Rabi model: bounds on ⟨a†a⟩

A doublet (σz = ±1, σ₊ = σ₋† = |↑⟩⟨↓|) couples to an untruncated oscillator a. In units of a's quantum,
H = a†a + 0.1σz + 0.8(a + a†)(σ₊ + σ₋).
Enclose ⟨a†a⟩ in the lowest of the states that H connects to |0,↓⟩ (no quanta).

Bounds are rounded outwards (lower ones down, upper ones up), and pivots are rounded down. Widths come from the printed numbers.

aσ₊ annihilates |0,↓⟩, and a†σ₊ and a†σ₋ alternately generate |0,↓⟩, |1,↑⟩, |2,↓⟩, |3,↑⟩, |4,↓⟩, …. In this chain d(n) = ⟨n|H|n⟩ and β(n) = ⟨n−1|H|n⟩², counting sites from 0.
|2j,↓⟩: d(2j) = 2j − 0.1, β(2j) = 0.64(2j).
|2j+1,↑⟩: d(2j+1) = (2j+1) + 0.1 = 2j + 1.1, β(2j+1) = 0.64(2j+1).
Thus d = −0.1, 1.1, 1.9, 3.1, 3.9, 5.1, 5.9, 7.1, … and β = 0, 0.64, 1.28, 1.92, 2.56, 3.2, 3.84, 4.48, ….

The lowest state is a trial state for H + εa†a, whose lowest level therefore obeys E(ε) ≤ E(0) + ε⟨a†a⟩. So E(0) is needed from above, and E(±ε) from below. The state ψ = (200, −143, 83, −37, 15, −5, 2) has Σψ² = 68961 and Σdψ² = −4000 + 22493.9 + 13089.1 + 4243.9 + 877.5 + 127.5 + 23.6 = 36855.5, and the links subtract 2(28600√0.64 + 11869√1.28 + 3071√1.92 + 555√2.56 + 75√3.2 + 10√3.84) ≥ 83210.6, so ⟨H⟩ ≤ (36855.5 − 83210.6)/68961 ≤ −0.6721. Its own value of a†a, (20449 + 13778 + 4107 + 900 + 125 + 24)/68961 ≈ 0.571, is no bound.

For ε = 0.05, d(2j) = 2.1j − 0.1 and d(2j+1) = 2.1j + 1.15. For any weight q > 0, a link can lower the energy by at most qψ(n)² + (β/q)ψ(n−1)², by a completed square. So H ≥ diag R, with R(n) = d(n) − q(n) − β(n+1)/q(n+1) and q(0) = 0. The weights q(2j) = 0.8(2j) and q(2j+1) = 0.8(2j+1) give
R(2j) = 2.1j − 0.1 − 0.8(2j) − 0.8 = 0.5j − 0.9,
R(2j+1) = 2.1j + 1.15 − 0.8(2j+1) − 0.8 = 0.5j − 0.45.
Beyond site 6, R(n) ≥ R(7) = 1.05 ≥ x = −0.6454, so there the pivots of H − x, eliminated inwards by p(n) = d(n) − x − β(n+1)/p(n+1), are at least q(n). From q(7) = 5.6, rounding down:
p(6): 6.8454 − 4.48/5.6 → 6.0454
p(5): 5.9954 − 3.84/6.0454 → 5.3602
p(4): 4.7454 − 3.2/5.3602 → 4.1484
p(3): 3.8954 − 2.56/4.1484 → 3.2782
p(2): 2.6454 − 1.92/3.2782 → 2.0597
p(1): 1.7954 − 1.28/2.0597 → 1.1739
p(0): 0.5454 − 0.64/1.1739 → 0.0002
All are positive, so E(0.05) ≥ −0.6454.

For ε = −0.05, d(2j) = 1.9j − 0.1 and d(2j+1) = 1.9j + 1.05. The same q gives R(2j) = 0.3j − 0.9 and R(2j+1) = 0.3j − 0.55. Beyond site 6, R(n) ≥ R(8) = 0.3 ≥ x = −0.7025, and from q(7) = 5.6:
p(6): 6.3025 − 4.48/5.6 → 5.5025
p(5): 5.5525 − 3.84/5.5025 → 4.8546
p(4): 4.4025 − 3.2/4.8546 → 3.7433
p(3): 3.6525 − 2.56/3.7433 → 2.9686
p(2): 2.5025 − 1.92/2.9686 → 1.8557
p(1): 1.7525 − 1.28/1.8557 → 1.0627
p(0): 0.6025 − 0.64/1.0627 → 0.0002
So E(−0.05) ≥ −0.7025.

Hence ⟨a†a⟩ ≥ (−0.6454 + 0.6721)/0.05 = 0.534 and ⟨a†a⟩ ≤ (−0.6721 + 0.7025)/0.05 = 0.608. With more digits in the energies, and ⟨a†a⟩ ≈ 0.569 as the scale:
last site kept | ε | lower | upper | width/⟨a†a⟩
3 | ±0.1 | 0.38 | 0.77 | 0.69
3 | ±0.01 | −0.76 | 1.90 | 4.7
3 | ±0.001 | −12.7 | 13.8 | 47
6 | ±0.1 | 0.51 | 0.64 | 0.23
6 | ±0.01 | 0.559 | 0.579 | 0.035
6 | ±0.001 | 0.537 | 0.602 | 0.11
11 | ±0.1 | 0.51 | 0.64 | 0.23
11 | ±0.01 | 0.563 | 0.576 | 0.023
11 | ±0.001 | 0.5685 | 0.5698 | 0.0023

The curvature −E″(0) ≈ 1.2 adds about 1.2|ε| to the width at small ε, while errors in the energies are divided by |ε|. From the row with last site 11 and ε = ±0.001, 0.5685 ≤ ⟨a†a⟩ ≤ 0.5698.